A donor with mass ratio 0.1, m = 2: a lower bound from the local energy, built term by term

An electron moves at distance r from a charge 1 fixed at the origin, and at distance ρ from the z axis. Its mass is 0.1 along z and 1 across, so throughout, the z terms of ∇² and of products of gradients are divided by 0.1. E is the lowest level with angular momentum 2 about the z axis. In the crystal's effective atomic units
  H = −∇²/2 + V, with V = −1/r.
A large variational calculation gives E ≈ −0.0344530 (computed), and the continuum for this symmetry starts at 0. The task is to prove a lower bound without a basis set.

The configurations are 0 ≤ ρ ≤ r. The lowest state is unique and has no nodes beyond those that its symmetry forces, so it is χ times a function of r and ρ, where χ = (x + iy)². As ∇²χ = 0, ∇²(χf) = χΔf, where Δf = ∇²f + 2∇χ·∇f/χ. Then
  |∇r|² = 10 − 9ρ²/r², |∇ρ|² = 1, ∇r·∇ρ = ρ/r, Δr = 6/r + 9ρ²/r³, Δρ = 5/ρ.

The local energy of φ = χ exp(−S) is
  W = Hφ/φ = V + ΔS/2 − |∇S|²/2.
For any state ψ of this form, integration by parts gives ⟨ψ|H − W|ψ⟩ = ∫|∇ψ − ψ∇φ/φ|²/2 ≥ 0, so E ≥ inf W (Barta's inequality). Here S must be finite inside the region. It may have cusps, but no kink across a surface, which would add a delta function to W. W is concave in the coefficients of S, so optimizing them is a convex problem with one constraint for each configuration, and only a few constraints are active. Adding a multiple of f to S changes W at the rate Δf/2 − ∇S·∇f. It can raise the best bound by at most its coefficient times the sum of these rates, weighted by the active constraints' Lagrange multipliers. Limits are for ε → 0⁺. Where W diverges, the constraint is that its leading coefficient is not negative, and the rates are those of that coefficient. The rates use the printed coefficients. Multipliers and optimized values are only computed. The multipliers add up to 1, apart from those where W diverges, and negligible ones are left out. “Proved” means that W ≥ the bound, with its denominators cleared, was verified rigorously for all configurations by Bernstein subdivision. Proved bounds are rounded down, and the gaps and their percentages come from the bounds and E as printed.

Start with S = αr, for which
  W = (3α − 1)/r + 9αρ²/(2r³) − 5α² + 9α²ρ²/(2r²).
With α = 0.34, E ≥ −0.58 is proved, which leaves a gap of 0.55 to the computed E.
At the optimum, the active constraints are:
  (1) r = 20, ρ = 0 (along the axis): W = −5α² + 3α/20 − 1/20, multiplier 1
  (2) r = ε, ρ = 0 (at the origin, along the axis): εW → 3α − 1, multiplier 1.1
Constraint (1) lies on ρ = 0, where
  W = (3α − 1)/r − 5α².

Each new term comes from a scan of simple ones, with constants sized from the variational wave function. Every candidate in turn is added, with all the coefficients roughly optimized, and one is picked by how much of the gap it closes, with a penalty for a long Δf. The other candidates shown are sampled afterwards, favouring those that gain, but leaving out any that beat it or nearly tie. Pairs of the candidates shown are tried too, though some may be skipped. A pair is kept only if it looks clearly better than those tried that include the term picked and have no tiny coefficient. The search also tries dropping a term that it added earlier, or changing any constant in it. These tries are reported only when they are adopted.

Round 1. About 70 candidates are tried for a term βf, including these:
  f = r²/(1000 + r²), Δf = 8000(4000 − 6r² + 9ρ²)/(1000 + r²)³.
  f = ln(50 + ρ), Δf = 5/(ρ(50 + ρ)) − 1/(50 + ρ)². It makes εW → β/20 at r = 20 + ε, ρ = ε, so β ≥ 0.
  f = r²/(300 + r²), Δf = 7200(400 − 2r² + 3ρ²)/(300 + r²)³.
  f = ρ²/(r(50 + r)), Δf = 12/(r(50 + r)) + 10ρ²/(r³(50 + r)) − 27ρ⁴/(r⁵(50 + r)) + 10ρ²/(r²(50 + r)²) − 27ρ⁴/(r⁴(50 + r)²) + 20ρ²/(r(50 + r)³) − 18ρ⁴/(r³(50 + r)³).
With all the coefficients optimized again:
  f | rates at (1), (2) | weighted sum | best β | bound
  r²/(1000 + r²) | −0.067, 0 | −0.067 | no gain (meaning under about 1% of what is left to gain)
  ln(50 + ρ) | +∞, +∞ | +∞ | 11 | −0.040
  r²/(300 + r²) | −0.087, 0 | −0.087 | no gain
  ρ²/(r(50 + r)) | 0.0043, 0.12 | 0.14 | 4.4 | −0.139
Keep ln(50 + ρ), so that S = αr + β ln(50 + ρ).
With β = 11 and α = 0.07, E ≥ −0.0404 is proved, which leaves a gap of 0.0059.
At the optimum, the active constraint is:
  (1) r = 12.6, ρ = 9.9 (at 52° to the axis): multiplier 1

Round 2. About 70 candidates are tried for a term γf, including these:
  f = ρ⁶/r⁵, Δf = 60ρ⁴/r⁵ + 210ρ⁶/r⁷ − 315ρ⁸/r⁹.
  f = ρ²/r, Δf = 12/r + 10ρ²/r³ − 27ρ⁴/r⁵.
  f = ρ²/(5 + r), Δf = 12/(5 + r) − 10ρ²/(r(5 + r)²) − 9ρ⁴/(r³(5 + r)²) − 18ρ⁴/(r²(5 + r)³) + 20ρ²/(5 + r)³.
  f = ρ³/(5 + r)², Δf = 21ρ/(5 + r)² − 24ρ³/(r(5 + r)³) − 18ρ⁵/(r³(5 + r)³) − 54ρ⁵/(r²(5 + r)⁴) + 60ρ³/(5 + r)⁴.
With all the coefficients optimized again:
  f | rate at (1) | best γ | bound
  ρ⁶/r⁵ | 1.2 | 0.0013 | −0.0390
  ρ²/r | 0.22 | 0.012 | −0.0380
  ρ²/(5 + r) | 0.10 | 0.038 | −0.0368
  ρ³/(5 + r)² | 0.16 | 0.024 | −0.0369
Keep ρ²/(5 + r), so that S = αr + β ln(50 + ρ) + γρ²/(5 + r).
With γ = 0.037, β = 8.4 and α = 0.0824, E ≥ −0.0369 is proved, which leaves a gap of 0.0024.
At the optimum, the active constraints are:
  (1) r = 10.7, ρ = 9.1 (at 58° to the axis): multiplier 0.56
  (2) r = 90, ρ = 30 (at 19° to the axis): multiplier 0.26
  (3) r = 11.3, ρ = 11.3 (perpendicular to the axis): multiplier 0.18
  (4) r = 1.2ε, ρ = ε (at the origin, at 56° to the axis): εW → 245α/48 + β/20 − 5/6, multiplier 0.0024
Constraint (3) lies on r = ρ, where
  W = (15α − 2)/(2ρ) + 6γ/(5 + ρ) − 19γρ/(2(5 + ρ)²) + γρ²/(5 + ρ)³ + 5β/(2ρ(50 + ρ)) − β/(2(50 + ρ)²) − (α + 2γρ/(5 + ρ) − γρ²/(5 + ρ)² + β/(50 + ρ))²/2.

Round 3. About 70 candidates are tried for a term δf, including these:
  f = rρ²/(1000 + r²), Δf = 12r/(1000 + r²) + 10ρ²/(r(1000 + r²)) + 9ρ⁴/(r³(1000 + r²)) − 80rρ²/(1000 + r²)² + 36ρ⁴/(r(1000 + r²)²) + 80r³ρ²/(1000 + r²)³ − 72rρ⁴/(1000 + r²)³.
  f = ρ²/(50 + ρ²), Δf = 12/(50 + ρ²) − 20ρ²/(50 + ρ²)² + 8ρ⁴/(50 + ρ²)³.
  f = ρ²/(r(20 + r)), Δf = 12/(r(20 + r)) + 10ρ²/(r³(20 + r)) − 27ρ⁴/(r⁵(20 + r)) + 10ρ²/(r²(20 + r)²) − 27ρ⁴/(r⁴(20 + r)²) + 20ρ²/(r(20 + r)³) − 18ρ⁴/(r³(20 + r)³).
  f = ln(100 + r²), Δf = 32/(100 + r²) − 40r²/(100 + r²)² + 36ρ²/(100 + r²)².
  f = ρ³/(50 + r)², Δf = 21ρ/(50 + r)² − 24ρ³/(r(50 + r)³) − 18ρ⁵/(r³(50 + r)³) − 54ρ⁵/(r²(50 + r)⁴) + 60ρ³/(50 + r)⁴.
  f = ln(200 + r² − ρ²), Δf = 20/(200 + r² − ρ²) − 40r²/(200 + r² − ρ²)² + 40ρ²/(200 + r² − ρ²)².
  f = ρ⁴/(50 + r)⁴, Δf = 32ρ²/(50 + r)⁴ − 56ρ⁴/(r(50 + r)⁵) − 36ρ⁶/(r³(50 + r)⁵) − 180ρ⁶/(r²(50 + r)⁶) + 200ρ⁴/(50 + r)⁶.
With all the coefficients optimized again:
  f | rates at (1), (2), (3), (4) | weighted sum | best δ | bound
  rρ²/(1000 + r²) | 0.030, 0.026, 0.051, 0 | 0.033 | 0.011 | −0.03652
  ρ²/(50 + ρ²) | −0.0027, −0.00039, −0.0041, 0 | −0.0024 | −0.17 | −0.03655
  ρ²/(r(20 + r)) | 0.0043, 0.0012, −0.021, 0.12 | −0.00077 | no gain
  ln(100 + r²) | 0.017, −0.017, 0.040, 0 | 0.012 | 0.019 | −0.03667
  ρ³/(50 + r)² | 0.0069, 0.010, −0.0024, 0 | 0.0060 | 0.11 | −0.03635
  ln(200 + r² − ρ²) | 0.013, −0.018, 0.05, 0 | 0.012 | 0.021 | −0.03664
  ρ⁴/(50 + r)⁴ | 0.000030, 0.000044, −0.000013, 0 | 0.000026 | 17 | −0.03652
Keep ρ³/(50 + r)², so that S = αr + β ln(50 + ρ) + γρ²/(5 + r) + δρ³/(50 + r)².
With δ = 0.1, γ = 0.0336, β = 8.21 and α = 0.083, E ≥ −0.03644 is proved, which leaves a gap of 0.0020.

So far, S = 0.083r + 8.21 ln(50 + ρ) + 0.0336ρ²/(5 + r) + 0.1ρ³/(50 + r)²
gives E ≥ −0.03644. The gap is 0.36% of the first one, and 5.8% of the binding energy. Optimized, all the terms give −0.03635, and leaving out one that was added earlier would give:
  without ln(50 + ρ): −0.56
  without ρ²/(5 + r): −0.0393

The search went further. Those steps are left out, as each gained little or was not proved, but they did lead to a better bound. The best one proved is E ≥ −0.03598, which leaves a gap of 0.0015, and comes from
  S = 0.0827r + 8.05 ln(50 + ρ) + 0.021ρ²/(5 + r) + 0.186ρ³/(50 + r)² + 0.003ρ³/r² − 0.1ρ⁴/(50 + r)³.